Is there a gap in a chain that penalizes one entangled pair state?

Each site of an infinite chain has the states |0⟩, |1⟩, |2⟩, |3⟩, and H = Σhᵢ, where hᵢ acts on 2 consecutive sites as P₁ + P₂, with orthogonal projectors on
P₁: 2|00⟩ + |12⟩ + 2|23⟩ − |31⟩
P₂: |13⟩
Bound Δ, the infimum of the positive spectrum over all finite defects and domain walls between zero-energy states.

All bounds are rounded outwards (lower ones down, upper ones up). The percentage width comes from the printed bounds, as does the percentage after “at least”, which is rounded down.

Up to period 3, the repeating patterns on which no term acts are 1, 2, 3, 01, 02, 03, 011, 021, 022, 032 and 033.

Upper bounds. H maps a finite defect in such patterns only to other shapes and positions of it, and any positive level among these is at least Δ (z is the Bloch phase per step, tried at ±1). A search of hundreds of defects for low levels gave these examples:
- …111 333… cannot move. On it H = 1.
- …222 3 111…, …222 00 111… and …222 12 111… form a closed class, which travels in steps of 1. On it 10H = [[5−2z−2z⁻¹,4−2z⁻¹,2−z⁻¹], [4−2z,4,2], [2−z,2,1]]. At z = 1 there are 2 zero modes, and the next level is 3/5.
- …111 2 333…, …111 00 333… and …111 31 333… form a closed class, which travels in steps of 1. On it 10H = [[5+2z+2z⁻¹,2+4z⁻¹,−1−2z⁻¹], [2+4z,4,−2], [−1−2z,−2,21]]. At z = −1 there is 1 zero mode, and the next level is (13 − √69)/10 ≤ 0.4694.
- …1010 0303… reaches more than 1000 shapes. Keeping 3, 10, 40, 200, 1000 of them, always adding the narrowest neighbour (widths up to 2, 3, 8, 35, 168), and minimizing ⟨H²⟩/⟨H⟩, which ignores zero modes, gives Δ ≤ 0.718, 0.400, 0.288, 0.2658, 0.264187.

On 3 sites, h₁+h₂ splits the strings on which it acts into connected classes:
000 012 023 031 120 230 310: [[8,2,4,−2,2,4,−2], [2,1,2,−1,0,0,0], [4,2,4,−2,0,0,0], [−2,−1,−2,1,0,0,0], [2,0,0,0,1,2,−1], [4,0,0,0,2,4,−2], [−2,0,0,0,−1,−2,1]]/10, eigenvalues 0 (×5), 3/5, 7/5
001 121 200 212 223 231 311: [[4,2,0,0,0,4,−2], [2,1,0,0,0,2,−1], [0,0,4,2,4,−2,0], [0,0,2,1,2,−1,0], [0,0,4,2,4,−2,0], [4,2,−2,−1,−2,5,−2], [−2,−1,0,0,0,−2,1]]/10, eigenvalues 0 (×5), 4/5, 6/5
002 122 232 300 312 323 331: [[4,2,4,0,−2,0,0], [2,1,2,0,−1,0,0], [4,2,4,0,−2,0,0], [0,0,0,4,2,4,−2], [−2,−1,−2,2,2,2,−1], [0,0,0,4,2,4,−2], [0,0,0,−2,−1,−2,1]]/10, eigenvalues 0 (×5), 9/10, 11/10
003 100 112 123 131 233 313: [[4,0,0,2,0,4,−2], [0,4,2,4,−2,0,0], [0,2,1,2,−1,0,0], [2,4,2,5,−2,2,−1], [0,−2,−1,−2,11,0,0], [4,0,0,2,0,4,−2], [−2,0,0,−1,0,−2,11]]/10, characteristic polynomial x³(10x² − 18x + 7)(10x² − 22x + 11), eigenvalues 0 (×3), (9 − √11)/10, (11 − √11)/10, (9 + √11)/10, (11 + √11)/10
013 (and 5 more with this spectrum): 1

A short certificate, checked exactly, is M = {h₁,h₂} + 0.4h₁ + 0.47h₂ ≥ 0, with h² = h. The anticommutators have total weight 1 at distance 1, as in H², and farther terms commute and have products ≥ 0. So the translates of M add up to at most H² − 0.13H, and Δ ≥ 0.13.

Lower bounds. Let εₘ be the least nonzero level of m consecutive terms with open ends. Terms more than 1 apart commute, so their products are ≥ 0, and ‖h‖ ≤ 1. Squaring the block and adding its translates, as Knabe did, then gives Δ ≥ (mεₘ − 1)/(m − 1). Gosset and Mozgunov's weights j(m + 1 − j) on the terms give (35/32)(ε₅ − 1/7) at m = 5. More flexibly, a semidefinite program makes Σᵢⱼhᵢhⱼ/(m − |i − j|) − γΣhᵢ/m + Y⊗1 − 1⊗Y ≥ 0 on the block, where Y acts on the excited states of m − 1 terms, within each class of strings that they connect. Over all translates Y cancels and only distant products are missing, so H² ≥ γH and Δ ≥ γ.
m | largest matrix | εₘ ≥ | in the class of | Knabe | Gosset–Mozgunov | unknowns in Y | γ | seconds
2 | 7 | 0.5683 | 003 | 0.1366 | 0.1366 | 2 | 0.1366 | 0.03
3 | 28 | 0.4358 | 0003 | 0.1537 | 0.188 | 25 | 0.239 | 0.1
4 | 58 | 0.3607 | 00303 | 0.1476 | 0.191 | 281 | 0.249 | 0.8
5 | 232 | 0.3357 | 000303 | 0.169 | 0.210 | 3237 | 0.264110 | 11

What mattered at m = 4. Each version of that inequality is limited by a worst block state (uncertified), whose products at distance 0, 1, … add up to about the best γ, in units of its energy. With Y = 0 it has 14, 36, 36, 14% of its energy on successive terms, whereas Y forces equal shares.
version | % of its energy in the leading parts of h | products by distance | γ
Y = 0 | P₁: 80, P₂: 20 | 1.000, −0.852, ≈0, ≈0 | 0.1476
no products beyond distance 1 | P₁: 85, P₂: 15 | 1.000, −0.760 | 0.239
full | P₁: 79, P₂: 21 | 1.000, −0.751, 0.0001, ≈0 | 0.249

So 0.264110 ≤ Δ ≤ 0.264187, a width of 0.029% of the upper bound. The level ε₅ exceeds Δ by at least 27%.